Bottom of the lowest band, from local energies, in a rhombohedral lattice with space group R3c

A particle in the infinite continuum has H = −∇² + V, where

V = −0.8 C₁ + 0.5 C₂
C₁ = sin(x − 2z) − sin(y + 2z) − sin(x − y + 2z)
C₂ = [sin(2x − y) − sin(x − 2y) − sin(x + y)] sin 3z

The coordinates are the phases bᵢ·r of the conventional cell's reciprocal basis, so ∇² = ∂x² + ∂x∂y + ∂y² + 0.1∂z², with energies in units of ħ²b₁²/2m. Reciprocal vectors G = (h, j, l) have integer entries with j + l − h divisible by 3, and |G|² = h² + hj + j² + 0.1l². Bound the least energy E₀, which is measured from V's mean.

Bounds are rounded outwards (lower ones down, upper ones up). Percentages come from the printed numbers.

Term by term V ≥ −(0.8×3 + 0.5×3) = −3.9, and subdividing the cell proves V ≥ v = −2.41. To improve on E₀ ≥ −2.41, write H = (∇ + ∇S)†·(∇ + ∇S) + ε, with S real and periodic. Here ε = V + ∇²S − |∇S|² is the local energy of exp(−S). The first term is nonnegative and annihilates exp(−S), so min ε ≤ E₀ ≤ max ε (Barta).

Build S from C₁ and C₂. Each symmetrized wave C below has −∇²C = tC, so its coefficient in ∇Cᵢ·∇Cⱼ is that in CᵢCⱼ times (tᵢ + tⱼ − t)/2.

wave | t | size at most
C₁ | 1.4 | 3
C₂ | 3.9 | 3
C₃ = cos(x + 4z) + cos(y − 4z) + cos(x − y − 4z) | 2.6 | 3
C₄ = cos(2x − y) + cos(x − 2y) + cos(x + y) | 3 | 3
C₅ = cos 6z | 3.6 | 1
C₆ = cos(2x − 4z) + cos(2y + 4z) + cos(2x − 2y + 4z) | 5.6 | 3
C₇ = [cos(2x − y) + cos(x − 2y) + cos(x + y)] cos 6z | 6.6 | 3
C₈ = sin(3x − 2y − z) + sin(3x − y + z) − sin(2x − 3y − z) − sin(2x + y + z) − sin(x − 3y + z) − sin(x + 2y − z) | 7.1 | 6
C₉ = cos 3x + cos 3y + cos(3x − 3y) | 9 | 3
C₁₀ = sin(3x − 2y + 5z) + sin(3x − y − 5z) − sin(2x − 3y + 5z) − sin(2x + y − 5z) − sin(x − 3y − 5z) − sin(x + 2y + 5z) | 9.5 | 6
C₁₁ = cos(4x − 2y) + cos(2x − 4y) + cos(2x + 2y) | 12 | 3
C₁₂ = cos(3x + 6z) + cos(3y − 6z) + cos(3x − 3y − 6z) | 12.6 | 3
C₁₃ = cos(3x − 6z) + cos(3y + 6z) + cos(3x − 3y + 6z) | 12.6 | 3
C₁₄ = [cos(4x − 2y) + cos(2x − 4y) + cos(2x + 2y)] cos 6z | 15.6 | 3

C₁² = 3/2 − C₃ + C₄ − (1/2) C₆, so |∇C₁|² = 21/10 − (1/10) C₃ − (1/10) C₄ + (7/10) C₆
C₁C₂ = −(1/4) C₈ + (1/4) C₁₀, so ∇C₁·∇C₂ = (9/40) C₈ − (21/40) C₁₀
C₂² = 3/4 − (1/2) C₄ − (3/4) C₅ + (1/2) C₇ + (1/2) C₉ − (1/4) C₁₁ − (1/4) C₁₂ − (1/4) C₁₃ + (1/4) C₁₄, so |∇C₂|² = 117/40 − (6/5) C₄ − (63/40) C₅ + (3/10) C₇ − (3/10) C₉ + (21/40) C₁₁ + (3/5) C₁₂ + (3/5) C₁₃ − (39/40) C₁₄

For S = s₁C₁ + s₂C₂, ε has mean −2.1 s₁² − 2.925 s₂², and its terms include C₁ times −0.8 − 1.4 s₁ and C₂ times 0.5 − 3.9 s₂.

The coefficients −4/7 and 5/39 would make ∇²S cancel V. Tuned for a term-by-term estimate, S = −0.32 C₁ + 0.13 C₂ gives
ε = −0.2644725 − 0.352 C₁ − 0.007 C₂ + 0.01024 C₃ + 0.03052 C₄ + 0.0266175 C₅ − 0.07168 C₆ − 0.00507 C₇ + 0.01872 C₈ + 0.00507 C₉ − 0.04368 C₁₀ − 0.0088725 C₁₁ − 0.01014 C₁₂ − 0.01014 C₁₃ + 0.0164775 C₁₄.
The waves add up to at most 1.9827 in size, so E₀ ≥ −2.248.

Tuned for the true minimum, S = −0.37 C₁ + 0.083 C₂ gives
ε = −0.307640325 − 0.282 C₁ + 0.1763 C₂ + 0.01369 C₃ + 0.0219568 C₄ + 0.010850175 C₅ − 0.09583 C₆ − 0.0020667 C₇ + 0.0138195 C₈ + 0.0020667 C₉ − 0.0322455 C₁₀ − 0.003616725 C₁₁ − 0.0041334 C₁₂ − 0.0041334 C₁₃ + 0.006716775 C₁₄.
Subdivision proves −0.925 ≤ ε ≤ 0.85 everywhere.

Since min ε is concave in S, it can be maximized numerically, and then proved by subdivision. The listed waves join S in order of their terms' sizes in the last ε above. The shortfall is measured from the upper end of −0.6360 ≤ E₀ ≤ −0.6359, which Ritz's method and a Schur complement give in 481 fully symmetric functions (the ground state is positive, so it has that symmetry).

waves in S | rounded coefficients of C₁, C₂ | E₀ ≥ | relative shortfall | time
C₁ and C₂ | −0.37, 0.083 | −0.925 | 45% | 0.4 s
+ C₆, C₁₀ | −0.46, 0.11 | −0.770 | 21% | 1.5 s
+ C₃, C₄, C₈ | −0.46, 0.11 | −0.733 | 15% | 0.7 s
+ C₅, C₇, C₉, C₁₁, C₁₂, C₁₃, C₁₄ | −0.47, 0.11 | −0.713 | 12% | 0.9 s

Add one wave to C₁ and C₂ and optimize again, for six of the twelve others. C₃ with a rounded coefficient of 0.012 gives E₀ ≥ −0.896 (removing 10% of the shortfall), C₄ with 0.0094 gives −0.899 (9.0%) and C₆ with −0.015 gives −0.843 (28%). C₈, C₁₀ and C₁₄ each remove little or nothing.

Second-order perturbation theory gives −0.8²×(3/2)/1.4 − 0.5²×(3/4)/3.9 ≈ −0.7338, which is provably too low, by about 15% of |E₀|.